Temple's bound for LiH₄⁶⁺ as a piece of the face-centred cubic lattice

Nuclei 1–5, of charges 1, 1, 1, 1, 3, are fixed at (0,0,2), (0,1,1), (1,1,0), (1,1,2) and (2,2,2), in units of 1/√2. An electron in ℝ³, at distances r₁, …, r₅ from them, has H = −½Δ − 1/r₁ − 1/r₂ − 1/r₃ − 1/r₄ − 3/r₅ in atomic units. We enclose its ground energy E from a trial function's mean ⟨H⟩ and variance σ².

Bounds are rounded outwards (lower ones down, upper ones up), and gaps come from the printed numbers. Each basis's ⟨H⟩ and Eckart's numerator are rounded up, and ρ and Eckart's denominator down.

The point group is C₁, and no two sites are equivalent. The distances, which the sums use unrounded, are
site | to 1 | to 2 | to 3 | to 4 | to 5 | others' charge/distance, summed | ⟨H⟩ in its 1s orbital
1 | 0 | 1 | 1.73 | 1 | 2 | 4.08 | −3.90
2 | 1 | 0 | 1 | 1 | 1.73 | 4.73 | −4.27
3 | 1.73 | 1 | 0 | 1.41 | 1.73 | 4.02 | −3.95
4 | 1 | 1 | 1.41 | 0 | 1 | 5.71 | −4.75
5 | 2 | 1.73 | 1.73 | 1 | 0 | 2.65 | −7.14

If ρ is at most the next level, then ⟨(H−E)(H−ρ)⟩ ≥ 0, so E ≥ ⟨H⟩ − σ²/(ρ − ⟨H⟩) once ⟨H⟩ < ρ. Birman–Schwinger with N Sturmian shells on each of the 5 sites and a bounded tail certifies these floors under the first three levels:
N | lowest | second | third | time
2 | −9.47 | −5.87 | −4.78 | 30 ms
4 | −7.77 | −5.30 | −3.98 | 60 ms
6 | −7.44 | −5.22 | −3.93 | 0.3 s
8 | −7.35 | −5.19 | −3.93 | 2.6 s
9 | −7.323 | −5.183 | −3.921 | 4.7 s
So take ρ = −5.19.

As a first trial function u, add up
e^(−r₄²) + e^(−8r₄²);
3e^(−r₅²) + 10e^(−8r₅²).
With T = −½Δ and V = T − H, normalized u has ⟨T⟩ = 3.51, ⟨V⟩ = 10.45, ‖Tu‖² = 46.3, 2⟨Tu,Vu⟩ = 137.7 and ⟨V²⟩ = 162.3. So ⟨H⟩ is in [−6.94, −6.93] and σ² = ‖Hu‖² − ⟨H⟩² ≈ 46.3 − 137.7 + 162.3 − 48.1, from unrounded integrals, is at most 22.8, which gives E ≥ −6.94 − 22.8/1.74 ≥ −20.1.

Now give each site Gaussians with exponents 0.2×2.5ʲ, j = 0–31 for s, 1–10 for p, 1–6 for d and 2–4 for f; the interval integrals take 17 s. Temple uses the Ritz vector, and Lehmann's bound is Temple's maximized over the basis, which grows in j or in angular momentum, whichever gives the smaller σ². The split is the percentage of σ² within 0.04 of a site, from 0.04 to 0.4, and beyond 0.4 (uncertified).
basis | size | ⟨H⟩ | σ² ≤ | split | Temple | Lehmann | its gap/(−E)
s, j≤3 | 20 | −6.829 | 18.4 | 38/53/9 | −18.06 | −11.19 | 60%
s, j≤6 | 35 | −7.214 | 14.5 | 86/13/1 | −14.38 | −9.48 | 31%
s, j≤10 | 55 | −7.227 | 3.11 | 92/3/5 | −8.76 | −8.19 | 13%
s, j≤15 | 80 | −7.227 | 0.532 | 56/13/31 | −7.49 | −7.48 | 3.5%
s, j≤20 | 105 | −7.227 | 0.267 | 13/26/61 | −7.36 | −7.34 | 1.6%
sp, j≤20 | 255 | −7.2573 | 0.0438 | 70/7/23 | −7.279 | −7.278 | 0.29%
sp, j≤25 | 280 | −7.25730 | 0.0167 | 21/20/59 | −7.2654 | −7.2642 | 0.095%
spd, j≤25 | 430 | −7.25800 | 0.00400 | 76/6/18 | −7.2600 | −7.2599 | 0.026%
spd, j≤31 | 460 | −7.258002 | 0.00116 | 18/19/63 | −7.25857 | −7.25849 | 0.0067%
spdf, j≤31 | 565 | −7.258027 | 0.000441 | 47/14/39 | −7.25825 | −7.25823 | 0.0028%
In the last row Temple's bound is 0.000441/2.07 ≈ 0.00021 under ⟨H⟩, and beats the Sturmian floor −7.323.

Raising the top exponent from 1907 to 186265 divides σ² by 5.8 and lifts Temple's bound by 1.3, while the unrounded ⟨H⟩ moves by 6×10⁻⁵. A missing cusp costs variance in proportion to (charge × ψ)² at the site. The best ψ has |ψ| = 0.051 at {1}, |ψ| = 0.095 at {2}, |ψ| = 0.061 at {3}, |ψ| = 0.41 at {4} and |ψ| = 2.8 at {5}, which, counting every site, predicts shares of <1%, <1%, <1%, <1% and 100%; within 0.04 of the sites, the row s, j≤10 has <1%, <1%, <1%, <1% and 100%. In the row s, j≤6, Lehmann's vector cuts Temple's error, measured from −7.258027, 3.2-fold although only 32% of it is the wanted state; 65% is the last row's second Ritz state, at −5.16.

Leaving out some of the 565 functions moves the two unrounded bounds as follows:
left out | ⟨H⟩ rises by | Lehmann falls by
j>10 | 5.6×10⁻⁵ | 0.32
exponents up to 0.5 | 0.00029 | 0.00094
p | 0.0022 | 0.019
d | 0.00044 | 0.0032
f | 2.5×10⁻⁵ | 0.00027
those on {1} | 4.3×10⁻⁵ | 0.00023
those on {2} | 0.00016 | 0.00046
those on {3} | 8.3×10⁻⁵ | 0.00050
those on {4} | 0.0035 | 0.0096
those on {5} | 0.62 | 0.40

With ρ = −5.87 from N = 2, Temple's last gap would be 0.00032 in place of 0.00021. Lehmann's method with two levels under ρ = −3.93 gives E ≥ −7.25815. Its floor for the second level, with the second Ritz value, puts that level in [−5.164119, −5.164020], which is [2.09390, 2.09413] above E. By Eckart's inequality, at most (⟨H⟩ − E)/(ρ − E) ≤ 0.00013/2.06 ≤ 6.4×10⁻⁵ of the last Ritz vector's squared norm lies outside the true state. Altogether −7.25815 ≤ E ≤ −7.258027.